11 + 8 unequal charges on the sphere S² with the Riesz repulsion 1/r²

19 classical particles lie on the unit sphere in ℝ³: 11 of kind A with charge q = 1 and 8 of kind B with charge q = 2. A pair at chord distance r has the energy qq′ times 1/r². Enclose the lowest total energy E₀.

Bounds are rounded outwards (lower ones down, upper ones up). Unless stated otherwise, gaps come from the printed bounds.

With t = x·y = 1 − r²/2, two unit charges have f(t) = 1/(2 − 2t). The zonal polynomials of S² are P₁ = t, P₂ = (3t² − 1)/2, P₃ = (5t³ − 3t)/2, P₄ = (35t⁴ − 30t² + 3)/8, … By the addition theorem, Σ_ij z_i z_j P_k(t_ij) ≥ 0 for any weights z.

First take z = q. Then any h = Σ c_k P_k ≤ f with c₁, c₂, … ≥ 0 gives E₀ ≥ [729c₀ − 43h(1)]/2, as Σq = 27 and Σq² = 43. That is the Delsarte–Yudin problem for M = 729/43 ≈ 16.953 equal particles. If their low multipoles vanished, a particle's partners would have Σ t^j = M⟨t^j⟩ − 1, with the uniform average ⟨t^j⟩, that is −1, 4.6512, −1, 2.3907, −1, 1.4219, … The best h of degree m touches f at the nodes t of their Gauss or Radau rule, with weights w, and proves 21.5 Σ w f. The table uses the unrounded t and w.
m | t (w) | f(t) | lower bound
1 | −0.063 (15.95) | 0.4705 | 161.3
2 | −1 (3.93), 0.244 (12.02) | 0.2500, 0.6615 | 192.0
3 | −0.614 (7.76), 0.459 (8.19) | 0.3098, 0.9247 | 214.5
4 | −1 (1.67), −0.366 (7.82), 0.547 (6.46) | 0.2500, 0.3661, 1.103 | 223.78
5 | −0.815 (3.89), −0.156 (6.65), 0.594 (5.41) | 0.2755, 0.4325, 1.230 | 227.95
6 | −1 (0.52), −0.744 (3.89), −0.118 (6.27), 0.599 (5.27) | 0.2500, 0.2867, 0.4471, 1.247 | 228.32

A single h touches f at the same t for all pairs, whatever their charges. Instead give pairs of the kinds a and b their own h_ab = c_ab + Σ G_k[a, b] P_k ≤ f. If the matrices G_k are positive semidefinite, each multipole term T_k = ½ Σ_ij q_i q_j G_k[a_i, a_j] P_k(t_ij) is nonnegative, and E is a constant plus Σ_pairs qq′(f − h_ab) + Σ T_k. A certificate of degree 4, checked in interval arithmetic, is
h_AA = 0.82689 + 1.1639 P₁ + 0.932 P₂ + 0.5971 P₃ + 0.2521 P₄
h_AB = 0.80589 + 1.0569 P₁ + 0.7878 P₂ + 0.4463 P₃ + 0.1595 P₄
h_BB = 0.77799 + 0.9598 P₁ + 0.666 P₂ + 0.3352 P₃ + 0.101 P₄
The G_k pass an exact positivity test, with determinants 7.4×10⁻⁵, 8.3×10⁻⁵, 0.00096, 2.2×10⁻⁵. The constant is qq′c_ab for each pair, less ½q² Σ_k G_k[a, a] for each particle:
E₀ ≥ 55 × 0.82689 + 176 × 0.80589 + 112 × 0.77799 − 5.5 × 2.9451 − 16 × 2.062 = 225.26042.

Semidefinite programs give the best certificates. The middle columns are the dual optimum's nearest shell with at least 0.05 partners, as t (partners), and are uncertified.
degree | A around A | A around B | B around B | lower bound | seconds
1 | −0.017 (10) | −0.056 (11) | −0.096 (7) | 161.4 | 0.07
2 | 0.307 (8.09) | 0.254 (7.84) | 0.196 (5.54) | 192.4 | 0.1
4 | 0.638 (4.23) | 0.56 (4.15) | 0.469 (3.18) | 225.28 | 0.2
5 | 0.703 (3.14) | 0.611 (3.56) | 0.499 (2.76) | 230.39 | 0.2
7 | 0.723 (1.83) | 0.628 (4.35) | 0.5 (1.86) | 231.654 | 0.3
12 | 0.717 (1.71) | 0.632 (4.42) | 0.519 (1.56) | 231.843 | 0.7
20 | 0.717 (1.72) | 0.632 (4.41) | 0.518 (1.56) | 231.849 | 1.3

The best of 800 numerical descents (point group C1) has its nearest pairs in these ranges (up to four in a row).
pairs | t (partners) | energy of all such pairs
A around A | 0.74 to 0.7 (2.18), 0.2 to −0.01 (2.91), −0.12 to −0.28 (1.64), −0.54 to −0.84 (2.55) | 39.810
A around B | 0.68 to 0.53 (3.88), 0.15 to −0.11 (2.75), −0.21 to −0.45 (1.5), −0.55 to −0.87 (2.63) | 128.233
B around B | 0.57 to 0.48 (2), −0.04 to −0.19 (2.75), −0.28 (0.25), −0.5 (0.25) | 64.116
So 231.849 ≤ E₀ ≤ 232.159. Relative to the upper bound, the gap is 1.7% with a single h of degree 6, and with matrices 30% at degree 1, 17% at 2, 3.0% at 4, 0.76% at 5, 0.22% at 7, 0.14% at 12 and 0.13% at 20.

From unrounded values, the last gap comes from f − h on AB pairs (26%), T₇ (11%), f − h on BB pairs (10%), f − h on AA pairs (9%) and other terms, each no larger (44% in all). In the degree-20 certificate, the top eigenvectors of G₁, G₂, …, times the charges, weight a B 1.74, 1.59, 1.4, 1.17, 0.87, 0.45, −0.31 times as much as an A, against the charge ratio 2.